Lower bounds from spin-reflection positivity for benzocyclobutadiene in the Hubbard model

The molecule is C₈H₆, with the SMILES C1=Cc2ccccc21. Its eight carbons, numbered in that order, have one π orbital each, and the nine bonds are 1–2–…–8, 1–8 and 3–8. The Hamiltonian is H = −t Σ hᵢⱼ + U Σ nᵢ↑nᵢ↓, where hᵢⱼ = Σσ (c†ᵢσ cⱼσ + h.c.) hops along a bond. Here t = 1 and U = 6, so energies are in units of t.

E(M) is the lowest energy of this finite lattice model with eight π electrons and Sᶻ = M, that is, with total spin at least M. We certify these energies and the spin gap.

Bounds are rounded outwards (lower ones down, upper ones up), unless marked ≈. Differences and percentages come from the printed numbers, and errors marked < are rounded up.

Atoms 1, 3, 5 and 7 form one sublattice, against four in the other, and we start from half the difference, M = 0. Exchange particles and holes for the down spins, with a sign on one sublattice. A state becomes a 70×70 matrix W, indexed by the occupations a of four up electrons and b of four down holes. H acts as L(W) = TW + WT + D∘W, where T is the spinless hopping, ∘ multiplies entries, and D(a, b) = 24 − 6a·b. The cross term is minus a Gram matrix.

Replacing a Hermitian W by |W| can't raise that term and changes no other, so some lowest state has W₀ ⪰ 0 (Lieb). If W ≻ 0 and L(W) ⪰ eW, then E(0) tr(W₀W) = tr(W₀L(W)) ≥ e tr(W₀W). This matrix form of Barta's bound needs only 70×70 factorizations for 4,900 amplitudes. The Hückel levels are ±2.356, ±1.477, ±1.095 and ±0.262. W = 1 has L(W) = 2T, so the lowest four give e ≈ 2×(−5.190) = −10.380. The best determinant found gives −2.86048 and a converged Lanczos vector −3.65084. Errors below are measured from the latter, as shares of the correlation energy between the two, 0.79036.

The matrix exp(−βT) is a projected spin-density-wave state, and multiplying its entries by exp(−gD), a Gutzwiller factor, keeps it positive. With tr W² = 1 and δ = 10⁻⁷ added to the diagonal, the largest e and the Rayleigh quotient bracket E(0) (a dash is below −100):

β | g = 0 | g = 0.05 | g = 0.1 | g = 0.2 | g = 0.3
0.15 | [−6.7, −2.3] | [−7.5, −1.8] | [−8.1, −1.4] | [−9.1, −0.8] | [−9.7, −0.4]
0.3 | [−5.5, −3.15] | [−5.4, −2.91] | [−6.4, −2.4] | [−7.9, −1.5] | [−9.0, −0.9]
0.4 | [−15, −3.12] | [−4.53, −3.21] | [−5.5, −2.91] | [−7.3, −1.9] | [−8.5, −1.1]
0.7 | [−76, −1.9] | [−16, −3.10] | [−4.8, −3.43] | [−5.9, −2.79] | [−7.5, −1.8]
1.5 | [–, 0.3] | [−39, −1.7] | [−12.9, −3.00] | [−7.0, −3.34] | [−6.8, −2.4]
3 | [–, 1.3] | [−52, −1.0] | [−22, −2.4] | [−11.8, −3.24] | [−8.9, −2.5]

The best lower bound here, at β = 0.4 and g = 0.05, errs by 111%, and the best upper bound, at β = 0.7 and g = 0.1, by 28%. Lanczos vectors grown from W = 1 needn't be positive, so δ is tuned for their lower bounds.

steps | least eigenvalue of W | δ | E(0) ≥ | error | E(0) ≤ | error
4 | 0.005 | 0.1 | −5.04 | 176% | −3.258 | 50%
8 | −0.009 | 0.03 | −4.69 | 131% | −3.610 | 5.2%
12 | 0.004 | 0.01 | −4.13 | 61% | −3.6478 | 0.38%
16 | 0.003 | 0.001 | −3.76 | 14% | −3.65074 | 0.013%
24 | 0.003 | 3×10⁻⁵ | −3.6563 | 0.69% | −3.65084 | <0.002%

After 76 Lanczos steps, W's eigenvalues begin 0.580, 0.474, 0.253, 0.214 and 0.185. With δ = 10⁻⁷ it proves −3.65086 ≤ E(0) ≤ −3.65084, in 0.07 s. Other sectors go the same way.

M | size of W | free electrons | E(M) ≥ | E(M) ≤ | E(M) − E(M − 1)
0 | 70 | −10.380 | −3.6509 | −3.6508 | –
1 | 56 | −9.856 | −3.3363 | −3.3362 | [0.3145, 0.3147]
2 | 28 | −7.666 | −2.6221 | −2.6220 | [0.7141, 0.7143]
3 | 8 | −4.712 | −1.5641 | −1.5640 | [1.0579, 1.0581]
4 | 1 | 0.000 | 0.0000 | 0.0000 | [1.5640, 1.5641]

So the ground state is a singlet, and the lowest state of higher spin is 0.3145 to 0.3147 above it, against 0.524 for free electrons.